A moment hierarchy for spins 3/2 on a ring of 7 linked tetrahedra

All 28 sites have spin s = 3/2. H = Σ J Sᵢ·Sⱼ over 49 bonds:
J = 3 on 1–2, 1–3, 1–4, 2–3, 2–4, 3–4, 5–6, 5–7, 5–8, 6–7, 6–8, 7–8, 9–10, 9–11, 9–12, 10–11, 10–12, 11–12, 13–14, 13–15, 13–16, 14–15, 14–16, 15–16, 17–18, 17–19, 17–20, 18–19, 18–20, 19–20, 21–22, 21–23, 21–24, 22–23, 22–24, 23–24, 25–26, 25–27, 25–28, 26–27, 26–28, 27–28
J = 2 on 1–28, 4–5, 8–9, 12–13, 16–17, 20–21, 24–25
It has 7.2×10¹⁶ states and 1792 site symmetries. Enclose its ground-state energy E₀.

Bounds are rounded outwards (lower ones down, upper ones up). Gaps and percentages come from the printed bounds.

Luttinger–Tisza. As a matrix, J + diag(μ) ⪰ 0 for μ = 5 on {1,4,5,8,9,12,13,16,17,20,21,24,25,28} and 3 on {2,3,6,7,10,11,14,15,18,19,22,23,26,27}. Then H + ½Σ μSᵢ² is a sum of squares, and E₀ ≥ −½Σ μ s(s+1) = −½(14×5×3.75 + 14×3×3.75) ≥ −210.00. With s² instead, unentangled states have ⟨H⟩ ≥ −126.00.

Or split H into solvable pieces and their symmetry images, and add up the minima. S(A) sums the spins on the sites A:
  1.5 S(1,2,3,4)² ≥ 0 [7 images]
  2 S₁·S₂₈ ≥ −2×(3/2)×(3/2 + 1) = −7.5; likewise S₄·S₅, S₈·S₉, S₁₂·S₁₃, S₁₆·S₁₇, S₂₀·S₂₁ and S₂₄·S₂₅
Subtract the squares' s(s+1) terms, 42×3.75 = 157.5. So E₀ ≥ −7×7.5 − 157.5 = −210.

Matrix-product states of spin 0 keeping 10, 30, 100 and 300 multiplets (22 s) certify E₀ ≤ −177.76, −179.04, −179.12 and −179.12. From below, minimize ⟨H⟩ over moments that obey ⟨O†O⟩ ≥ 0 for O in a growing span of operators, and two commutator conditions that any ground state meets. Quadratics are Sᵢ·Sⱼ, Sᵢ×Sⱼ and the symmetric traceless tensors SᵢᵃSⱼᵇ (also with i = j). Gaps are relative to the best trial energy, −179.12:
  the identity and the 28 spins, which is Luttinger–Tisza with the best μ (21 moments, <0.1 s): E₀ ≥ −210.00, gap 17%
  + quadratics on the 49 bonds (218 moments, 0.2 s): E₀ ≥ −182.26, gap 1.8%
  + quadratics on 91 pairs within distance 2 (495 moments, 0.6 s): E₀ ≥ −181.29, gap 1.2%
  + quadratics on all 378 pairs (1908 moments, 17 s): E₀ ≥ −181.02, gap 1.1%
  + ⟨[H, Sᵢ·Sⱼ×Sₖ]⟩ = 0 (1908 moments, 19 s): E₀ ≥ −180.89, gap 0.99%
  + ⟨[O†, [H, O]]⟩ ≥ 0 (1908 moments, 38 s): E₀ ≥ −180.60, gap 0.83%
  + Sᵢ(Sⱼ·Sₖ) and Sᵢ·Sⱼ×Sₖ on connected sites (3376 moments, 57 s): E₀ ≥ −179.39, gap 0.15%
So −6.407 ≤ E₀/28 ≤ −6.397. Entanglement gains at least −126 + 179.12 = 53.12, and the enclosure's width, 0.27, is 0.51% of that.

The quadratics gain 28.98 in reaching −181.02. That bound falls to −182.30 (4% of the gain lost) without Sᵢ·Sⱼ, falls to −203.11 (76% of the gain lost) without Sᵢ×Sⱼ and barely changes without the tensors.

Uncertified mean ⟨Sᵢ·Sⱼ⟩ in the last relaxation (trial state in brackets), for 175 of the 378 pairs:
  distance 1: −0.23 (0.00) on 28 pairs like 1–2, −2.63 (−3.09) on 7 pairs like 1–4, −2.53 (−2.53) on 7 pairs like 1–28, −3.31 (−3.75) on 7 pairs like 2–3
  distance 2: 1.56 (1.84) on 14 pairs like 1–5, 0.13 (0.00) on 28 pairs like 1–26
  distance 3: −0.07 (0.00) on 28 pairs like 1–6
  distance 4: 1.03 (1.37) on 14 pairs like 1–9
  distance 5: −0.03 (0.00) on 28 pairs like 1–10
  distance 6: 0.83 (1.20) on 14 pairs like 1–13
The pieces' gap of 17% arises as the trial state's unrounded correlations give 1.5 S(1,2,3,4)² ≈ 2.0 against 0 and 2 S₁·S₂₈ ≈ −5.1 against −7.5.

With ⟨H⟩ at most the trial energy, quadratics and commutators certify that in any ground state ⟨Sᵢ·Sⱼ⟩, averaged over the 28 pairs like 1–2, is in [−2.58, 0.01], which leaves its sign open. Likewise S(S+1) ≤ 7.2, so the total spin is at most 2.